Frustrating spins 5/2 on a ring of 5 with one edge capped

All 6 sites have spin s = 5/2. H = Σ J Sᵢ·Sⱼ over 7 bonds:
J = 1 on 1–5, 2–3, 3–4, 4–5
J = −1 on 1–6, 2–6
J = x on 1–2
As x rises from 0, bound the first point x* at which the ground state's total spin changes.

Bounds are rounded outwards (lower ones down, upper ones up), and the intercepts and slopes of the states' lines are rounded up. Percentages come from the printed bounds.

Write H = A + xB. For x ≤ 0, Lieb–Mattis applies to the sublattices {1,2,4,6} and {3,5}, of spins 4×5/2 = 10 and 2×5/2 = 5, so S = 5. Let E be the lowest energy with S = 5, and F that of the other 15 sectors. Certified diagonalization (0.6 s) gives, at x = 0:
S | multiplets | energy ≥ | slope ⟨B⟩ ≤
1 | 315 | −25.286 | −3.853
2 | 475 | −29.158 | 0.209
3 | 575 | −33.217 | 0.503
4 | 609 | −37.337 | 5.763
5 | 581 | −41.223 | 5.858
6 | 505 | −38.667 | 5.924
7 | 405 | −35.620 | 5.987
8 | 300 | −32.049 | 6.048
The 8 sectors left out have energy ≥ −27.913.

Split B into solvable pieces:
  S₁·S₂ ≥ −(5/2)×(5/2 + 1) = −8.75
So B ≥ −8.75. By Weyl, F ≥ −38.667 − 8.75x while E's state at x = 0 gives E ≤ −41.222 + 5.858x, so x* ≥ 2.555/14.608 ≥ 0.174.

E and F are concave, so they lie above their chords and below their states' lines ⟨A⟩ + x⟨B⟩. The spin holds while one of E's lines is under F's chords, and has changed once one of F's lines is under E's chords. A coarse scan first finds the spin changed at x = 1, so start there.
x = 1: E ≥ −35.896 with line −39.985 + 4.09x, and F ≥ −36.664 (S = 4) with line −36.107 − 0.555x.
  −41.222 + 5.858x minus F's chord is −2.555 at 0 and 1.3 at 1, so x* ≥ 1×2.555/3.855 ≥ 0.66.
  −36.107 − 0.555x minus E's chord is 5.116 at 0 and −0.766 at 1, so x* ≤ 1×5.116/5.882 ≤ 0.87.
x = 0.8: E ≥ −36.804 with line −40.723 + 4.9x, and F ≥ −36.597 (S = 4) with line −36.482 − 0.142x.
  [0, 0.8] is safe: at worst, at 0.8, −36.803 < −36.597.
  −40.723 + 4.9x minus F's chord is −0.206 at 0.8 and 0.841 at 1, so x* ≥ 0.8 + 0.2×0.206/1.047 ≥ 0.8393.
  −36.482 − 0.142x minus E's chord is 0.2084 at 0.8 and −0.728 at 1, so x* ≤ 0.8 + 0.2×0.2084/0.9364 ≤ 0.8446.
x = 0.847: E ≥ −36.5766 with line −40.603 + 4.7539x, and F ≥ −36.6049 (S = 4) with line −36.4117 − 0.2278x.
  −40.603 + 4.7539x minus F's chord is −0.20288 at 0.8 and 0.0284533 at 0.847, so x* ≥ 0.8 + 0.047×0.20288/0.2313333 ≥ 0.8412.
  −36.4117 − 0.2278x minus E's chord is 0.21006 at 0.8 and −0.0280466 at 0.847, so x* ≤ 0.8 + 0.047×0.21006/0.2381066 ≤ 0.8415.

So 0.8412 ≤ x* ≤ 0.8415. The width is 0.036% of the lower end, and Weyl's bound reached 21% of that end. To first order in x, S = 3 would cross at (−33.217 + 41.223)/(5.858 − 0.503) ≈ 1.50. Classical spins start to cant near 0.750. Further diagonalization finds a ground state with S = 4 at x = 0.844 and 1; S = 3 at x = 1.5; S = 2 at x = 2 and 3; S = 1 at x = 5 and 10.